Lower bounds from smaller clusters, for charges (+2, +1, −1, −1, −1) of masses (2, 2, 2, 1, 1) in a plane

Five point charges move in a continuous plane, with H = Σ pᵢ²/2mᵢ + Σᵢ<ⱼ qᵢqⱼ/rᵢⱼ and ħ = 1. Particles 1 to 5 have charges +2, +1, −1, −1, −1 and masses 2, 2, 2, 1, 1. E is the bottom of the spectrum, at zero total momentum, with identical particles symmetric in space. Labels such as 13 name groups of particles. Bound E by splitting H.

Bounds are rounded outwards (lower ones down, upper ones up). Gaps, and percentages of them, come from the printed numbers.

If H is split into pieces, E is at least the sum of their ground energies. An attraction −g/r with kinetic energy νk²/2, where the momentum k is conjugate to the separation, has the ground energy −2g²/ν. An isolated pair has ν = 1/mᵢ + 1/mⱼ:
attracting pairs | g | ν | energy alone
13 | 2 | 1 | −8
14, 15 | 2 | 1.5 | −16/3
23 | 1 | 1 | −2
24, 25 | 1 | 1.5 | −4/3

Drop the repulsions (12, 34, 35, 45) and divide each particle's kinetic energy equally among its attractions. Rounded down, the pairs get ν₁₃ = ν₂₃ = 5/12; ν₁₄ = ν₁₅ = ν₂₄ = ν₂₅ = 2/3, so E ≥ −2[4/(5/12) + 2 × 4/(2/3) + 1/(5/12) + 2 × 1/(2/3)] = −54.000. Better, particle 1 gives 0.78 to 13, 0.11 to 14 and 0.11 to 15; 2 gives 0.56 to 23, 0.22 to 24 and 0.22 to 25; 3 gives 0.78 to 13 and 0.22 to 23; 4 gives 0.72 to 14 and 0.28 to 24; 5 gives 0.72 to 15 and 0.28 to 25. Then ν₁₃ = 0.78; ν₁₄ = ν₁₅ = 0.775; ν₂₃ = ν₂₄ = ν₂₅ = 0.39, and E ≥ −2[4/0.78 + 2 × 4/0.775 + 3 × 1/0.39] ≥ −46.287.

At zero total momentum p₁ can be eliminated, and any combination Σcₙpₙ with cⱼ − cᵢ = 1 (and c₁ = 0) is conjugate to the separation of i and j. A semidefinite program picks
k₁₃ = 0.505p₂ + p₃ + 0.334p₄ + 0.334p₅, ν₁₃ = 0.861
k₁₄ = 0.315p₂ + 0.186p₃ + p₄ + 0.198p₅, ν₁₄ = 1.154
k₁₅ = 0.315p₂ + 0.186p₃ + 0.198p₄ + p₅, ν₁₅ = 1.154
k₂₃ = −0.696p₂ + 0.304p₃ − 0.142p₄ − 0.142p₅, ν₂₃ = 0.549
k₂₄ = −0.466p₂ − 0.074p₃ + 0.534p₄ − 0.091p₅, ν₂₄ = 0.653
k₂₅ = −0.466p₂ − 0.074p₃ − 0.091p₄ + 0.534p₅, ν₂₅ = 0.653
To three decimals, Σνk² is 0.998p₂² + 0.999p₃² + 1.498p₄² + 1.498p₅² + 0.998p₂·p₃ + p₂·p₄ + p₂·p₅ + 0.999p₃·p₄ + 0.999p₃·p₅ + 1.001p₄·p₅, and twice the kinetic energy is p₂² + p₃² + 1.5p₄² + 1.5p₅² + p₂·p₃ + p₂·p₄ + p₂·p₅ + p₃·p₄ + p₃·p₅ + p₄·p₅. Unrounded, the latter minus the former is positive semidefinite. So E ≥ −2[4/0.861 + 2 × 4/1.154 + 1/0.549 + 2 × 1/0.653] ≥ −32.925.

A triple can also keep part of a repulsion. Each takes a positive part of the kinetic form, which fixes its three ν (rounded here, with their shares of the isolated values; the rest of each is spent in triples that lack that pair). Its energy is at least inf (hφ)/φ for its Hamiltonian h and any φ > 0 (Barta). Here log φ is a polynomial of 255 terms in compactified distances, and Bernstein expansions verify the infimum. With optimized shares:
134 (and likewise 135): potential −0.68/r₁₃ − 1.04/r₁₄ + 1/r₃₄, with ν₁₃ = 0.3229 (32%), ν₁₄ = 0.6775 (45%), ν₃₄ = 0.2712 (18%). Its pair 14 alone would have −3.193, and the triple is above −3.2496.
145: potential −0.48/r₁₄ − 0.48/r₁₅ + 0.61/r₄₅, with ν₁₄ = 0.3109 (21%), ν₁₅ = 0.3109 (21%), ν₄₅ = 0.1690 (8.5%). Its pair 14 alone would have −1.482, and the triple is above −1.5078.
245: potential −0.33/r₂₄ − 0.33/r₂₅ + 0.39/r₄₅, with ν₂₄ = 0.3038 (20%), ν₂₅ = 0.3038 (20%), ν₄₅ = 0.0406 (2.0%). Its pair 24 alone would have −0.7169, and the triple is above −0.8016.
123: potential −0.64/r₁₃ − 1/r₂₃ + 0.96/r₁₂, with ν₁₃ = 0.3330 (33%), ν₂₃ = 0.6956 (70%), ν₁₂ = 0.1696 (17%). Its pair 23 alone would have −2.875, and the triple is above −2.9210.
124 (and likewise 125): potential −0.48/r₁₄ − 0.67/r₂₄ + 0.52/r₁₂, with ν₁₄ = 0.4362 (29%), ν₂₄ = 0.6933 (46%), ν₁₂ = 0.0694 (6.9%). Its pair 24 alone would have −1.295, and the triple is above −1.7172, by a smaller φ of 71 terms.
No attraction goes to 234 or 235. So E ≥ −2 × 3.2496 − 1.5078 − 0.8016 − 2.9210 − 2 × 1.7172 ≥ −15.164.

From above, 300 correlated Gaussians give E ≤ −12.231, in ball arithmetic. Relative to that energy:
pieces | E ≥ | gap | seconds
pairs, equal shares | −54.000 | 342% | –
pairs, tuned shares | −46.287 | 278% | –
pairs, mixed momenta | −32.925 | 169% | 0.05
triples | −15.164 | 24% | 290
Thus −15.164 ≤ E ≤ −12.231, from the row for triples. Triples close 86% of the gap that pairs leave.

The rest is uncertified. The triples' own trial energies add up to −14.677, so up to about 17% of their gap comes from bounding them, and the rest from the splitting. With the repulsions dropped, the best triples would give about −31.6. In the Gaussian state the repulsion is 3.58 (12), 4.92 (34, 35) and 1.80 (45), or 50% of the pairs' gap of 20.694. Each triple's mean in that state exceeds its bound. The last column is the loss, relative to |E|, of the best splitting without that triple and its copies.
triple | mean | excess, over all copies | loss without it
134 (×2) | −2.8039 | 0.8914 | 32%
145 | −1.1667 | 0.3411 | 4.2%
245 | −0.3832 | 0.4184 | 1.1%
123 | −2.5169 | 0.4041 | 11%
124 (×2) | −1.2785 | 0.8774 | 17%

The relaxations' optimal ⟨1/r⟩, beside the Gaussian state's:
pairs | coupling | pairs' optimum | triples' optimum | Gaussians
12 | +2 | dropped | 1.8 | 1.79
13 | −2 | 9.29 | 5.8 | 7.00
14, 15 | −2 | 6.93 | 4.0 | 3.45
23 | −1 | 7.29 | 3.7 | 2.25
24, 25 | −1 | 6.13 | 3.2 | 2.35
34, 35 | +1 | dropped | 1.7 | 2.46
45 | +1 | dropped | 1.4 | 1.80